An electron in a nanocrystal of cubic symmetry with 26 facets

In nm, the crystal is cut out by x ≤ 4, x + y ≤ 5 and x + y + z ≤ 6, with their images under every permutation and sign change of x, y and z. Bound the lowest eigenvalue λ of the continuum −∇² with hard walls, and the confinement energy 38.1λ/m meV for an effective mass of m = 0.2 electron masses.

Bounds are rounded outwards (lower ones down, upper ones up). Gaps, percentages and energies in meV come from the printed bounds.

facet | copies | corners | area | distance from (0, 0, 0) | copies×area/distance
x = 4 | 6 | (4, −1, −1), (4, 1, −1), (4, 1, 1), (4, −1, 1) | 4 | 4 | 6
x + y = 5 | 12 | (4, 1, −1), (1, 4, −1), (1, 4, 1), (4, 1, 1) | 6√2 | 5√2/2 | 144/5
x + y + z = 6 | 8 | (4, 1, 1), (1, 4, 1), (1, 1, 4) | 9√3/2 | 2√3 | 18

The volume is 32 + 120 + 72 = 224, and a ball of that volume has a lower level (Faber–Krahn), so λ ≥ 0.6953. A trial state that is constant on scaled copies of the surface gives λ ≤ π²Σ(area/distance)/(3×volume) ≈ π²×52.800/(3×224.00), at most 0.7755.

The section at height z or −z has the area S = 46 for 0 ≤ z ≤ 1 and 68 − 24z + 2z² for 1 ≤ z ≤ 4. By Faber–Krahn in the plane it costs at least V = (2.4048255…)²π/S, so the lowest level of −f″ + Vf is a lower bound. With each slab's least V, integrate −f″ + Vf = 0.636f downwards from f(4) = 0:

down to z | largest S | V ≥ | −f′/f
3.75 | 6.125 | 2.96 | 4.19
3.5 | 8.500 | 2.13 | 2.26
3.25 | 11.13 | 1.63 | 1.61
3 | 14.00 | 1.29 | 1.27
2.75 | 17.13 | 1.06 | 1.04
2.5 | 20.50 | 0.886 | 0.879
2.25 | 24.125 | 0.753 | 0.745
2 | 28.00 | 0.648 | 0.630
1.75 | 32.13 | 0.565 | 0.529
1.5 | 36.50 | 0.497 | 0.436
1.25 | 41.13 | 0.441 | 0.349
1 | 46.00 | 0.394 | 0.265
0.75 | 46.00 | 0.394 | 0.192
0.5 | 46.00 | 0.394 | 0.125
0.25 | 46.00 | 0.394 | 0.062
0 | 46.00 | 0.394 | 0.0011

With no node and f still growing at the middle, λ ≥ 0.636. Among states even under x → −x, y → −y and z → −z, Liu's Crouzeix–Raviart bound (12336 faces) puts the first two levels above 0.683 and 1.95. Given the second, Lehmann–Goerisch turns each Ritz upper bound into a lower one, here with polynomials on 135 tetrahedra:

degree | functions | lower | upper | gap/upper | time
2 | 185 | 0.7135 | 0.7226 | 1.3% | 40 ms
3 | 615 | 0.71661 | 0.71732 | 0.099% | 90 ms
4 | 1450 | 0.71684 | 0.71703 | 0.026% | 0.2 s
6 | 4875 | 0.716916 | 0.716946 | 0.0042% | 1.4 s

With 0.716916 ≤ λ ≤ 0.716946, the energy is 136.572 to 136.579 meV, of which Faber–Krahn proves 97% and the slices 89%. The lowest level that is odd under x → −x lies in [1.45874, 1.45921], by the same method, so it is 141.31 to 141.41 meV higher.